Which operators carry a lower bound: 8 electrons in 6 orbitals of the molecule CC1(C)NO1

The molecule C₃H₇NO (SMILES CC1(C)NO1, with its heavy atoms numbered from the left). Bond lengths in Å: C1–C2 1.51; C2–N 1.42. We keep 8 electrons in 6 localized RHF/6-31G orbitals, and freeze the other 32. Filled in the mean field: 1 = σ(C2–N), 2 = σ(C1–C2), 3 = sp(N), 4 = p(O). Empty: 5 = σ*(C2–N), 6 = σ*(C1–C2).

Let a_p and b_p remove an up and a down electron from orbital p, and E_pq = a_p†a_q + b_p†b_q. Then H = Σ h_pq E_pq + ½ Σ (pq|rs) (E_pq E_rs − δ_qr E_ps) is defined by these rounded integrals, with h_pq = h_qp and (pq|rs) = (qp|rs) = (rs|pq). Any others are set to zero. That can drop small repulsion integrals, apart from their mean field, which we add to h. With that and the rounding, this H is only a model of the active space. Energies are in millihartree.
h11 = −3976, h22 = −3335, h33 = −3483, h44 = −3154, h55 = −3043, h66 = −2361, h12 = −123, h13 = −176, h15 = 134, h16 = 42, h23 = −33, h24 = −57, h25 = −116, h26 = 345, h34 = −66, h35 = 120, h36 = −8, h46 = −2, h56 = 79
(11|11) = 719, (11|22) = 394, (11|33) = 518, (11|44) = 334, (11|55) = 647, (11|66) = 392, (22|22) = 702, (22|33) = 264, (22|44) = 281, (22|55) = 436, (22|66) = 636, (33|33) = 781, (33|44) = 304, (33|55) = 490, (33|66) = 261, (44|44) = 783, (44|55) = 335, (44|66) = 283, (55|55) = 643, (55|66) = 436, (66|66) = 625
(12|12) = 14, (13|13) = 35, (15|15) = 171, (16|16) = 14, (25|25) = 24, (26|26) = 154, (35|35) = 35, (56|56) = 25
(11|12) = 20, (11|13) = 28, (11|15) = −47, (11|25) = 34, (11|26) = −91, (11|35) = −43, (11|56) = −19, (22|12) = 12, (22|15) = 100, (22|16) = −21, (22|26) = −22, (22|35) = −27, (22|36) = −12, (22|46) = −21, (33|13) = 28, (33|15) = −149, (33|25) = 24, (33|26) = −32, (33|36) = 33, (33|56) = −17, (44|26) = −44, (44|46) = 45, (55|12) = 14, (55|13) = 12, (55|25) = 23, (55|26) = −110, (55|35) = −33, (66|15) = 100, (66|16) = −16, (66|35) = −27, (66|36) = −13, (66|46) = −21
(12|16) = −12, (12|25) = 17, (12|56) = −16, (13|15) = −19, (13|35) = −28, (15|26) = −43, (15|36) = −12, (16|25) = −14, (16|56) = 17, (25|56) = −22

E₀ is the lowest energy of this finite-basis H for 8 electrons with total spin 0. ⟨H⟩ is linear in the moments γ_pq = ⟨E_pq⟩ and Γ(pq|rs) = ⟨E_pq E_rs⟩ − δ_qr γ_ps, the spin-free one- and two-electron reduced density matrices (RDMs). As H is real, we can take the state to be real, with γ_pq = γ_qp and Γ(pq|rs) = Γ(rs|pq) = Γ(qp|sr). Minimizing ⟨H⟩ over all values of the moments that meet a chosen set of necessary conditions is a semidefinite program, and gives a lower bound (the variational 2-RDM method, or bootstrap).

Our operators are the excitations E_pq, the triplet excitations M_pq = √6 b_p†a_q, the singlet pairs S_pq = b_q a_p + b_p a_q, the triplet pairs T_pq = √6 a_q a_p, the hole pairs S† and T†, and c_p = √2 a_p and c†. The square roots only clear fractions. Averaging a state over all directions of its spin leaves γ and Γ unchanged, so we always do so, for trial states too. Then γ and Γ determine the averages of our operators' products. Normal ordering gives
⟨E_pq†E_rs⟩ = δ_pr γ_qs + Γ(qp|rs)
⟨M_pq†M_rs⟩ = 3δ_pr γ_qs − Γ(qp|rs) − 2Γ(qs|rp)
⟨S_pq†S_rs⟩ = Γ(pr|qs) + Γ(ps|qr)
⟨T_pq†T_rs⟩ = Γ(pr|qs) − Γ(ps|qr)
For holes, add 2δ_pq w_rs + 2δ_rs w_pq − δ_ps w_rq − δ_rq w_ps to each Γ(pq|rs), where w = δ − γ.

The N-representability conditions that we impose are:
- Sum rules, two for the number of electrons and one for the total spin: R = Σ γ_pp − 8, R_pq = Σ_r Γ(pq|rr) − 7γ_pq and V_pq = Σ_r Γ(pr|rq) + 2γ_pq are zero.
- Box bounds: 0 ≤ γ_pp ≤ 2, 0 ≤ Γ(pp|qq) ≤ 4, and any other γ is within ±1 and Γ within ±2.
- ⟨A†A⟩ ≥ 0 for each single operator A above.
- The square O†O has ⟨O†O⟩ ≥ 0 for every real combination O of the operators in a chosen basis, so that their moment matrix ⟨A†B⟩ is positive semidefinite. It has a block for each type of operator, and the constant 1 counts as type E. Complete blocks give the P (S, T), Q (S†, T†) and G (E, M) conditions.

This H is small enough to diagonalize, so we do that first. To make a trial state, we take the main kets of the exact lowest state, and optimize and round their amplitudes. This trial state, which we don't normalize, gives an upper bound. In its kets, pq creates the singlet pair a_p†b_q† + a_q†b_p†, and pp creates a_p†b_p†.
ψ = 200|11 22 33 44⟩ − 19|22 33 44 55⟩ − 16|11 33 44 66⟩ − 4|11 22 44 55⟩ − 2|11 33 44 55⟩ − 2|12 33 44 56⟩ − 2|13 22 44 55⟩ + 2|15 26 33 44⟩ + 2|33 44 55 66⟩ − |12 33 44 55⟩ − |12 33 44 66⟩ + |15 22 36 44⟩ − |22 33 44 66⟩
Its energy is U ≈ −16661.035, and its correlation energy, counted from its first ket, is 32. The orbitals hold 1.98, 1.99, 2.00, 2.00, 0.02 and 0.01 electrons. By the gap we mean U minus the lower bound, and by a gain or loss a rise or fall of the lower bound. We also use E₀ to judge our progress and decide when to stop.

We start with all 157 operators in the basis. The bound is then −16662.444, and the gap is 1.409. Adding the T1 and T2 conditions as well, ⟨O†O + OO†⟩ ≥ 0 for every cubic O, would leave 0.215. The question is which of our operators the bound needs, if we let the gap grow to a limit of about 11. Choices are made before rounding, and ties or very near ties are broken arbitrarily. Gains, losses and computed bounds follow from the rounded gaps, so a very small gain or loss shows as zero. Moments, matrix entries, weights and other diagnostics are each rounded from unrounded values, so they can disagree in the last digits, or show as zero when small. Numbers are computed in floating point unless they are called proved. Proved bounds are rounded outwards, and the windows between them come from the printed numbers, as do percentages. By the minimizer we mean the optimal moments, taken near their analytic centre if they aren't unique.

Leaving aside the smallest blocks:
block | operators | gap without it | gap with no other block
E | 37 | 28.19 | 34.2
M | 36 | 3.90 | 115.0
S | 21 | 2.085 | 3560
S† | 21 | 2.849 | 2727
T | 15 | 1.409 | 7245
T† | 15 | 1.591 | 6816

The dual solution is a certificate: it writes ⟨H⟩ as the bound plus nonnegative terms, such as weighted squares. A term's slack is its value in ψ, so the slacks add up to the gap and show where the bound, or ψ, falls short. In a tight certificate, an operator's square can therefore have a large weight only if the operator nearly annihilates ψ. A certificate's split into squares isn't unique, so squares that we quote in different places can come from different splits.

These are some of the certificate's main squares:
weight | operator | slack
461 | E15 − 0.19 E11 + 0.19 E66 + 0.35 + … | 0.13
425 | E26 − 0.24 E55 − 0.22 E11 + 0.46 + … | 0.12
120 | S22† − 0.2 S46† − 0.16 S26† + 0.15 S11† + … | 0.05
111 | M15 − 0.21 M55 + 0.18 M31 − 0.16 M26 + … | 0.04
48 | M26 + 0.33 M43 + 0.15 M55 + 0.13 M41 + … | 0.03
40 | E11 + 0.95 E55 + 0.79 E21 − 1.99 + … | 0.37
Since E15 puts an electron into the nearly full σ(C2–N), it nearly annihilates ψ, and its square averages to only 0.020 there.
The sum E11 + E55 counts the electrons in σ(C2–N) and σ*(C2–N) together, and that number fluctuates much less than its parts: its variance is 0.0024 in ψ, against 0.040 for E55 alone.
Since S22† puts an electron into the nearly full σ(C1–C2), it nearly annihilates ψ, and its square averages to only 0.026 there.

Losses from leaving out sum rules instead: the R_pp → 0.000; the other R_pq → 0.000; the spin rules → 0.037; all but R → 0.114.

We first remove the whole of blocks T, c and c†, which leaves a gap of 1.409. We then try removing each operator in turn, and drop E14, E34, E41, E43, E44, E45, E54, M12, M14, M21, M23, M33, M34, M36, M41, M42, M43, M44, M54, M56, M63, S14, S16, S24, S25, S34, S35, S36, S44, S45, S46, S14†, S34†, S44†, S46†, T14†, T23†, T24†, T34†, T36† and T46†, which add little. That leaves a gap of 1.464. From here we remove one operator at a time. Removing an operator is like adding an infinite ε to its diagonal entry in the moment matrix. As ε grows, the bound falls at the rate Z, the operator's diagonal entry in the certificate's Gram matrix. But Z shrinks as other operators take over, at first over the range r = −Z/(dZ/dε). So Zr is a rough guide to the loss. It is usually too low, and far too low if the others can't take over fully. One extra solve gives Z and r for every operator, from the interior-point solver's Hessian on the central path at a barrier weight of gap/200. The first time, we try every removal by solving again. After that we try the four with the least Zr, five at random, and those that lost least when last tried. We take the one that loses least, and the tables show it with a random sample of the others that we tried.

Next we remove these, with the gap after each: M24 → 1.465; S23 → 1.467; S56 → 1.470; E13 → 1.474; M65 → 1.478; M13 → 1.481; M32 → 1.486; M64 → 1.490; S12 → 1.496; T12† → 1.503; E24 → 1.510; E23 → 1.518; E31 → 1.528; M31 → 1.536; S23† → 1.540; S13 → 1.546; E32 → 1.556; S33 → 1.571; S26 → 1.585; M11 → 1.605; M66 → 1.619.

With 68 operators left, the gap is 1.619. We try 10 removals, and show 6.
operator | Z | r | Zr | loss
E46 | 74 | 0.0014 | 0.10 | 43.1
E52 | 0.049 | 1.2 | 0.059 | 0.095
E64 | 0.013 | 2.2 | 0.029 | 0.024
M16 | 2.1 | 0.0089 | 0.019 | 0.022
T35† | 121 | 0.0032 | 0.39 | 110.3
T56† | 0.0061 | 3.8 | 0.023 | 0.036
We remove M16, which moves an electron from σ*(C1–C2) to σ(C2–N) and flips its spin.
The new minimizer has Γ(11|56) = 0.0029 (0.0007 in ψ; coefficient −38 in ⟨H⟩, counting every term with this moment) and Γ(12|65) = 0.0131 (0.0103 in ψ; coefficient −32 in ⟨H⟩). For A = M15, B = M16, C = M26 and D = M51,
⟨A†A⟩ = 3γ55 − 2Γ(11|55) − Γ(15|51) = 0.05550
⟨A†B⟩ = 3γ56 − 2Γ(11|56) − Γ(15|61) = −0.00156, ⟨B†B⟩ = 3γ66 − 2Γ(11|66) − Γ(16|61) = 0.0062
⟨A†C⟩ = −2Γ(12|65) − Γ(15|62) = −0.0162, ⟨B†C⟩ = −2Γ(12|66) − Γ(16|62) = −0.0033, ⟨C†C⟩ = 3γ66 − 2Γ(22|66) − Γ(26|62) = 0.045
⟨A†D⟩ = −3Γ(15|15) = 0.5635, ⟨B†D⟩ = −3Γ(15|16) = 0.0125, ⟨C†D⟩ = −Γ(15|26) − 2Γ(16|25) = −0.089, ⟨D†D⟩ = 3γ11 − 2Γ(11|55) − Γ(15|51) = 5.94
So O = A + 0.5B + 0.2C − 0.09D has ⟨O†O⟩ = −0.0011, against 0.0026 in ψ.

Next we remove S56†, which leaves a gap of 1.664.

With 66 operators left, the gap is 1.664. We try 9 removals, and show 8.
operator | Z | r | Zr | loss
E64 | 0.014 | 2.2 | 0.031 | 0.030
M22 | 10 | 0.0026 | 0.026 | 0.045
M52 | 0.0064 | 4.5 | 0.029 | 0.035
M55 | 10 | 0.0066 | 0.066 | 0.119
S24† | 22 | 0.00082 | 0.018 | 0.044
S25† | 2.5 | 0.014 | 0.035 | 0.038
S36† | 13 | 0.0033 | 0.043 | 0.252
T56† | 0.0069 | 4.7 | 0.032 | 0.065
We remove E64, which moves an electron from p(O) to σ*(C1–C2).

Next we remove these, with the gap after each: S24† → 1.718; E42 → 1.718; M52 → 1.742.

With 62 operators left, the gap is 1.742. We try 12 removals, and show 6.
operator | Z | r | Zr | loss
E33 | 107 | 0.0010 | 0.11 | 324
M22 | 10 | 0.0023 | 0.023 | 0.044
M25 | 5.5 | 0.025 | 0.14 | 114.0
M46 | 7.8 | 0.0014 | 0.011 | 0.056
S15 | 4.6 | 0.0066 | 0.030 | 0.085
S12† | 6.6 | 0.0057 | 0.038 | 0.276
We remove M22, which flips the spin in σ(C1–C2).
The new minimizer has Γ(12|25) = −0.010 (0.000 in ψ; coefficient 34 in ⟨H⟩). For A = M22, B = M15 and C = M51,
⟨A†A⟩ = 3γ22 − 3Γ(22|22) = 0.0007
⟨A†B⟩ = −2Γ(12|25) − Γ(15|22) = 0.0044, ⟨B†B⟩ = 3γ55 − 2Γ(11|55) − Γ(15|51) = 0.0555
⟨A†C⟩ = −2Γ(12|25) − Γ(15|22) = 0.004, ⟨B†C⟩ = −3Γ(15|15) = 0.565, ⟨C†C⟩ = 3γ11 − 2Γ(11|55) − Γ(15|51) = 5.94
So O = A − 0.9B + 0.08C has ⟨O†O⟩ = −0.0050, against 0.0051 in ψ.

With 61 operators left, the gap is 1.786. We try 12 removals, and show 7.
operator | Z | r | Zr | loss
E16 | 45 | 0.0041 | 0.18 | 8.52
E66 | 166 | 0.0020 | 0.33 | 733
M46 | 7.5 | 0.0015 | 0.011 | 0.053
M55 | 4.4 | 0.0067 | 0.029 | 0.076
S11† | 46 | 0.0065 | 0.30 | 258.9
S15† | 25 | 0.0030 | 0.075 | 112.4
T13† | 65 | 0.0016 | 0.10 | 0.054
We remove M46, which moves an electron from σ*(C1–C2) to p(O) and flips its spin.
The new minimizer has Γ(45|56) = 0.044 (0.00 in ψ; coefficient 0 in ⟨H⟩), γ55 = 0.021, γ66 = 0.016, Γ(44|66) = 0.032, Γ(46|55) = 0.000, Γ(46|64) = −0.02 and Γ(55|55) = 0.021. For O = M46 + M55,
⟨O†O⟩ = [3γ66 − 2Γ(44|66) − Γ(46|64)] + [3γ55 − 3Γ(55|55)] − 2[2Γ(45|56) + Γ(46|55)] = 0.004 + 0.000 − 0.176 = −0.172, against 0.004 in ψ.

Next we remove these, with the gap after each: S15 → 1.889; M55 → 1.932.

With 58 operators left, the gap is 1.932. We try 13 removals, and show 7.
operator | Z | r | Zr | loss
E15 | 448 | 0.036 | 16 | 49.1
E25 | 79 | 0.025 | 2.0 | 14.54
E61 | 0.023 | 1.8 | 0.041 | 0.074
S16† | 2.2 | 0.022 | 0.048 | 0.135
S26† | 16 | 0.0023 | 0.037 | 0.209
S35† | 157 | 0.0024 | 0.38 | 208.4
T56† | 0.0059 | 4.6 | 0.027 | 0.047
We remove T56†, which puts a triplet pair into σ*(C2–N) and σ*(C1–C2).
The new minimizer has γ66 = 0.0162 (0.0142 in ψ) and γ55 = 0.0212 (0.0207 in ψ). For A = T35†, B = T26† and C = T56†,
⟨A†A⟩ = 6 − 3γ33 − 3γ55 + Γ(33|55) − Γ(35|53) = 0.0003
⟨A†B⟩ = Γ(23|65) − Γ(25|63) = −0.00016, ⟨B†B⟩ = 6 − 3γ22 − 3γ66 + Γ(22|66) − Γ(26|62) = 0.0001
⟨A†C⟩ = 3γ36 + Γ(35|56) − Γ(36|55) = −0.066, ⟨B†C⟩ = −3γ25 + Γ(25|66) − Γ(26|65) = −0.027, ⟨C†C⟩ = 6 − 3γ55 − 3γ66 + Γ(55|66) − Γ(56|65) = 5.90
So O = A + 0.7B + 0.01C has ⟨O†O⟩ = −0.0010, against 0.0012 in ψ.

With 57 operators left, the gap is 1.979. We try 11 removals, and show 7.
operator | Z | r | Zr | loss
E61 | 0.023 | 1.8 | 0.041 | 0.083
M62 | 0.42 | 0.42 | 0.18 | 1.50
S22 | 0.40 | 0.47 | 0.19 | 0.500
S55 | 8.7 | 0.0067 | 0.058 | 0.611
S66 | 42 | 0.0040 | 0.17 | 0.695
S16† | 2.2 | 0.021 | 0.046 | 0.146
T13† | 62 | 0.0020 | 0.12 | 0.140
We remove E61, which moves an electron from σ(C2–N) to σ*(C1–C2).
The new minimizer has Γ(16|35) = −0.032 (−0.010 in ψ; coefficient 0 in ⟨H⟩). For A = E35, B = E15, C = E53 and D = E61,
⟨A†A⟩ = γ55 + Γ(35|53) = 0.00134
⟨A†B⟩ = Γ(15|53) = −0.0025, ⟨B†B⟩ = γ55 + Γ(15|51) = 0.021
⟨A†C⟩ = Γ(35|35) = −0.0438, ⟨B†C⟩ = Γ(15|35) = 0.019, ⟨C†C⟩ = γ33 + Γ(35|53) = 1.98
⟨A†D⟩ = Γ(16|35) = −0.0317, ⟨B†D⟩ = Γ(15|16) = −0.002, ⟨C†D⟩ = Γ(16|53) = 0.00, ⟨D†D⟩ = γ11 + Γ(16|61) = 1.97
So O = A + 0.1B + 0.02C + 0.02D has ⟨O†O⟩ = −0.00032, against 0.00047 in ψ.

With 56 operators left, the gap is 2.062. We try 11 removals, and show 6.
operator | Z | r | Zr | loss
1 | 3072 | 0.000059 | 0.18 | 186.4
E46 | 62 | 0.0029 | 0.18 | 352
M61 | 0.015 | 5.2 | 0.078 | 0.142
S25† | 7.4 | 0.033 | 0.24 | 113.9
S36† | 18 | 0.0030 | 0.054 | 0.259
T13† | 61 | 0.0020 | 0.12 | 0.140
We remove T13†, which puts a triplet pair into σ(C2–N) and sp(N). That makes E33 matter more: its loss rises from 324 to 808.
The new minimizer has γ35 = 0.0032 (0.0000 in ψ; coefficient 240 in ⟨H⟩). For A = T13† and B = T15†,
⟨A†A⟩ = 6 − 3γ11 − 3γ33 + Γ(11|33) − Γ(13|31) = 0
⟨A†B⟩ = −3γ35 + Γ(11|35) − Γ(13|51) = −0.0060, ⟨B†B⟩ = 6 − 3γ11 − 3γ55 + Γ(11|55) − Γ(15|51) = 0.000
So O = A + B has ⟨O†O⟩ = −0.012, against 0.0010 in ψ.

With 55 operators left, the gap is 2.202. We try 12 removals, and show 7.
operator | Z | r | Zr | loss
E53 | 0.16 | 1.2 | 0.19 | 0.398
M61 | 0.018 | 5.3 | 0.10 | 0.162
S12† | 7.6 | 0.0088 | 0.067 | 0.311
S22† | 83 | 0.0046 | 0.38 | 1.09
S26† | 18 | 0.0021 | 0.038 | 0.164
S36† | 17 | 0.0029 | 0.049 | 0.212
T35† | 91 | 0.0026 | 0.24 | 110.4
We remove M61, which moves an electron from σ(C2–N) to σ*(C1–C2) and flips its spin.
The new minimizer has Γ(26|26) = −0.173 (−0.159 in ψ; coefficient 154 in ⟨H⟩) and Γ(16|26) = 0.037 (0.010 in ψ; coefficient 0 in ⟨H⟩). For A = M26, B = M62, C = M61 and D = M51,
⟨A†A⟩ = 3γ66 − 2Γ(22|66) − Γ(26|62) = 0.0459
⟨A†B⟩ = −3Γ(26|26) = 0.5181, ⟨B†B⟩ = 3γ22 − 2Γ(22|66) − Γ(26|62) = 5.95
⟨A†C⟩ = −3Γ(16|26) = −0.111, ⟨B†C⟩ = 3γ12 − 2Γ(12|66) − Γ(16|62) = 0.00, ⟨C†C⟩ = 3γ11 − 2Γ(11|66) − Γ(16|61) = 5.90
⟨A†D⟩ = −Γ(15|26) − 2Γ(16|25) = −0.069, ⟨B†D⟩ = −2Γ(12|65) − Γ(15|62) = −0.01, ⟨C†D⟩ = −2Γ(11|56) − Γ(15|61) = −0.01, ⟨D†D⟩ = 3γ11 − 2Γ(11|55) − Γ(15|51) = 5.93
So O = A − 0.09B + 0.02C + 0.01D has ⟨O†O⟩ = −0.0020, against 0.0020 in ψ.

Next we remove S36†, which leaves a gap of 2.467.

With 53 operators left, the gap is 2.467. We try 12 removals, and show 8.
operator | Z | r | Zr | loss
1 | 3091 | 0.000064 | 0.20 | 202.5
E21 | 32 | 0.0089 | 0.28 | 0.71
M53 | 0.078 | 2.7 | 0.21 | 0.240
S11 | 0.10 | 0.81 | 0.081 | 0.347
S55 | 7.7 | 0.0083 | 0.064 | 0.57
S12† | 10 | 0.0081 | 0.081 | 0.290
S26† | 18 | 0.0021 | 0.038 | 0.110
T26† | 90 | 0.00049 | 0.044 | 0.476
We remove S26†, which puts a singlet pair into σ(C1–C2) and σ*(C1–C2).
The new minimizer has Γ(16|52) = 0.005 (0.000 in ψ; coefficient −28 in ⟨H⟩) and Γ(12|56) = 0.005 (0.001 in ψ; coefficient −32 in ⟨H⟩). For A = S26† and B = S15†,
⟨A†A⟩ = 2 − γ22 − γ66 + Γ(22|66) + Γ(26|62) = 0.001
⟨A†B⟩ = Γ(12|56) + Γ(16|52) = 0.010, ⟨B†B⟩ = 2 − γ11 − γ55 + Γ(11|55) + Γ(15|51) = 0.002
So O = A − 0.9B has ⟨O†O⟩ = −0.015, against 0.0021 in ψ.

Next we remove these, with the gap after each: M53 → 2.832; S16† → 3.03.

With 50 operators left, the gap is 3.03. We try 10 removals, and show 7.
operator | Z | r | Zr | loss
E52 | 0.10 | 1.6 | 0.16 | 0.31
E55 | 116 | 0.0031 | 0.36 | 461
M25 | 6.1 | 0.085 | 0.52 | 114.0
M26 | 46 | 0.0041 | 0.19 | 1.67
S55 | 14 | 0.0042 | 0.059 | 0.43
T16† | 1.7 | 0.051 | 0.087 | 0.22
T26† | 84 | 0.00076 | 0.064 | 0.75
We remove T16†, which puts a triplet pair into σ(C2–N) and σ*(C1–C2).
The new minimizer has Γ(11|56) = 0.018 (0.001 in ψ; coefficient −38 in ⟨H⟩) and γ55 = 0.0228 (0.0207 in ψ). For A = T15†, B = T16† and C = T25†,
⟨A†A⟩ = 6 − 3γ11 − 3γ55 + Γ(11|55) − Γ(15|51) = 0.0003
⟨A†B⟩ = −3γ56 + Γ(11|56) − Γ(15|61) = 0.013, ⟨B†B⟩ = 6 − 3γ11 − 3γ66 + Γ(11|66) − Γ(16|61) = 0.051
⟨A†C⟩ = −3γ12 + Γ(12|55) − Γ(15|52) = −0.003, ⟨B†C⟩ = Γ(12|65) − Γ(15|62) = 0.021, ⟨C†C⟩ = 6 − 3γ22 − 3γ55 + Γ(22|55) − Γ(25|52) = 0.034
So O = A − 0.3B + 0.3C has ⟨O†O⟩ = −0.0054, against 0.0049 in ψ.

Next we remove these, with the gap after each: S11 → 3.48; S55 → 3.57; S22 → 3.57; S66 → 3.57.

With 45 operators left, the gap is 3.57. We try 10 removals, and show 7.
operator | Z | r | Zr | loss
E21 | 55 | 0.0070 | 0.39 | 48.7
E52 | 0.092 | 1.5 | 0.14 | 0.25
E63 | 0.19 | 2.8 | 0.53 | 0.94
M26 | 63 | 0.015 | 0.95 | 2.17
S12† | 6.5 | 0.0079 | 0.051 | 0.23
S66† | 1.2 | 0.59 | 0.71 | 28.8
T35† | 51 | 0.0018 | 0.092 | 110.5
We remove S12†, which puts a singlet pair into σ(C2–N) and σ(C1–C2). That makes E11 matter more: its loss rises from 540 to 756.
The new minimizer has Γ(12|22) = −0.011 (0.001 in ψ; coefficient 24 in ⟨H⟩). For A = S22†, B = S12† and C = S66†,
⟨A†A⟩ = 4 − 4γ22 + 2Γ(22|22) = 0.035
⟨A†B⟩ = −2γ12 + 2Γ(12|22) = −0.027, ⟨B†B⟩ = 2 − γ11 − γ22 + Γ(11|22) + Γ(12|21) = 0.008
⟨A†C⟩ = 2Γ(26|26) = −0.36, ⟨B†C⟩ = 2Γ(16|26) = 0.00, ⟨C†C⟩ = 4 − 4γ66 + 2Γ(66|66) = 3.96
So O = A + 0.9B + 0.1C has ⟨O†O⟩ = −0.040, against 0.0041 in ψ.

With 44 operators left, the gap is 3.80. We try 11 removals, and show 8.
operator | Z | r | Zr | loss
E52 | 0.10 | 1.5 | 0.15 | 0.26
E53 | 0.27 | 1.2 | 0.32 | 0.55
E56 | 38 | 0.0047 | 0.18 | 115.6
M26 | 58 | 0.015 | 0.87 | 2.11
M35 | 15 | 0.020 | 0.30 | 132.3
M51 | 0.75 | 2.0 | 1.5 | 2.43
S15† | 18 | 0.0071 | 0.13 | 189.3
S35† | 42 | 0.0021 | 0.088 | 320
We remove E52, which moves an electron from σ(C1–C2) to σ*(C2–N).
The new minimizer has Γ(16|61) = −0.018 (−0.014 in ψ; coefficient 14 in ⟨H⟩) and Γ(25|25) = −0.053 (−0.020 in ψ; coefficient 24 in ⟨H⟩). For A = E16, B = E25 and C = E52,
⟨A†A⟩ = γ66 + Γ(16|61) = 0.0004
⟨A†B⟩ = Γ(16|52) = 0.00059, ⟨B†B⟩ = γ55 + Γ(25|52) = 0.0023
⟨A†C⟩ = Γ(16|25) = 0.021, ⟨B†C⟩ = Γ(25|25) = −0.053, ⟨C†C⟩ = γ22 + Γ(25|52) = 1.96
So O = A − 0.8B − 0.03C has ⟨O†O⟩ = −0.0011, against 0.0014 in ψ.

Next we remove T26†, which leaves a gap of 4.47.

With 42 operators left, the gap is 4.47. We try 12 removals, and show 9.
operator | Z | r | Zr | loss
E12 | 47 | 0.0062 | 0.29 | 49.1
E53 | 0.29 | 1.2 | 0.35 | 0.55
E55 | 127 | 0.0039 | 0.50 | 463
E63 | 0.21 | 2.8 | 0.59 | 1.00
E65 | 26 | 0.0063 | 0.16 | 129.8
S22† | 171 | 0.011 | 1.9 | 46.8
S35† | 40 | 0.0028 | 0.11 | 321
T15† | 97 | 0.0018 | 0.17 | 0.51
T35† | 51 | 0.0028 | 0.14 | 110.5
We remove T15†, which puts a triplet pair into σ(C2–N) and σ*(C2–N).
The new minimizer has γ13 = 0.0057 (0.0023 in ψ; coefficient −352 in ⟨H⟩) and γ55 = 0.0238 (0.0207 in ψ). For A = T15† and B = T35†,
⟨A†A⟩ = 6 − 3γ11 − 3γ55 + Γ(11|55) − Γ(15|51) = 0
⟨A†B⟩ = −3γ13 + Γ(13|55) − Γ(15|53) = −0.010, ⟨B†B⟩ = 6 − 3γ33 − 3γ55 + Γ(33|55) − Γ(35|53) = 0
So O = A + B has ⟨O†O⟩ = −0.020, against 0.0010 in ψ.

With 41 operators left, the gap is 4.98. We try 12 removals, and show 8.
operator | Z | r | Zr | loss
1 | 2614 | 0.00013 | 0.34 | 253.6
E22 | 148 | 0.0046 | 0.68 | 1040
E53 | 0.30 | 1.5 | 0.45 | 0.67
E62 | 3.7 | 1.2 | 4.4 | 10.82
E63 | 0.23 | 2.4 | 0.55 | 1.04
E65 | 21 | 0.010 | 0.21 | 129.9
S11† | 78 | 0.026 | 2.0 | 286.2
T35† | 26 | 0.0021 | 0.055 | 110.0
We remove E53, which moves an electron from sp(N) to σ*(C2–N).
The new minimizer has Γ(15|35) = 0.042 (0.020 in ψ; coefficient 0 in ⟨H⟩) and Γ(35|35) = −0.08 (−0.04 in ψ; coefficient 35 in ⟨H⟩). For A = E35, B = E15, C = E51 and D = E53,
⟨A†A⟩ = γ55 + Γ(35|53) = 0.0039
⟨A†B⟩ = Γ(15|53) = −0.0014, ⟨B†B⟩ = γ55 + Γ(15|51) = 0.0245
⟨A†C⟩ = Γ(15|35) = 0.042, ⟨B†C⟩ = Γ(15|15) = −0.196, ⟨C†C⟩ = γ11 + Γ(15|51) = 1.98
⟨A†D⟩ = Γ(35|35) = −0.083, ⟨B†D⟩ = Γ(15|35) = 0.042, ⟨C†D⟩ = γ13 + Γ(15|53) = 0.01, ⟨D†D⟩ = γ33 + Γ(35|53) = 1.98
So O = A − 0.6B − 0.1C + 0.05D has ⟨O†O⟩ = −0.0037, against 0.0041 in ψ.

With 40 operators left, the gap is 5.65. We try 13 removals, and show 8.
operator | Z | r | Zr | loss
E63 | 0.26 | 2.3 | 0.60 | 1.06
E65 | 21 | 0.014 | 0.29 | 129.6
M15 | 101 | 0.054 | 5.5 | 217.4
M26 | 52 | 0.020 | 1.0 | 2.38
M45 | 63 | 0.0074 | 0.47 | 245.8
M62 | 0.60 | 1.8 | 1.1 | 4.50
S11† | 80 | 0.031 | 2.5 | 286.5
S22† | 144 | 0.013 | 1.9 | 47.0
We remove E63, which moves an electron from sp(N) to σ*(C1–C2).

Next we remove M26, which leaves a gap of 9.87.

Every removal that we try now would take the gap past our limit, so we stop. A check of all the removals shows that the cheapest, of M51, would raise it to 18.65. We end with these 38 operators, for which the bound is −16670.91 and the gap is 9.87:
Block E: 1, E11, E12, E15, E16, E21, E22, E25, E26, E33, E35, E36, E46, E51, E55, E56, E62, E65, E66
Block M: M15, M25, M35, M45, M51, M62
Block S†: S11†, S13†, S15†, S22†, S25†, S33†, S35†, S45†, S55†, S66†
Block T†: T25†, T35†, T45†

Losses don't add. Two operators that can stand in for each other lose more together than the sum, and two that need each other lose less. We try a random 40 of the 474 pairs that share an orbital or a block. These are the three that lose most relative to the sum, the two that lose least, and three more at random:
A | B | without A | without B | without both
E16 | E35 | 384 | 379 | 850
E51 | E66 | 62.2 | 1066 | 1128
E65 | M62 | 130.0 | 53.9 | 184.6
M25 | T35† | 114.5 | 110.1 | 290
M35 | S25† | 346 | 114.2 | 503
S15† | S33† | 428 | 363 | 637
S25† | S33† | 114.2 | 363 | 477
T35† | T45† | 110.1 | 204.9 | 205.0

The sum-of-squares certificate for the conditions that we chose, rounded to rational numbers and verified in exact arithmetic, proves E₀ ≥ −16670.91. These are some of its main squares:
weight | operator | slack
308 | E15 − 0.35 E33 + 0.3 E66 + 0.3 E22 + … | 0.6
293 | E26 − 0.21 E55 + 0.19 E66 − 0.15 E11 + … | 0.5
251 | S22† + 0.1 S66† + 0.06 S11† + 0.03 S15† + … | 0.3
163 | M15 + 0.33 M35 − 0.09 M51 + 0.06 M25 + … | 1.1
147 | E66 + 0.84 E22 − 0.45 E46 − 2.39 + … | 0.5
94 | E55 + 0.91 E11 + 0.51 E33 − 3.4 + … | 0.5
The sum E22 + E66 counts the electrons in σ(C1–C2) and σ*(C1–C2) together, and that number fluctuates much less than its parts: its variance is 0.00069 in ψ, against 0.027 for E66 alone.

With the trial state, we have proved −16670.91 ≤ E₀ ≤ −16661.03, a window of 9.88, or 31% of ψ's correlation energy. Our earlier diagonalization gave E₀ ≈ −16661.25, so the lower bound is off by 9.66 and the upper by 0.22.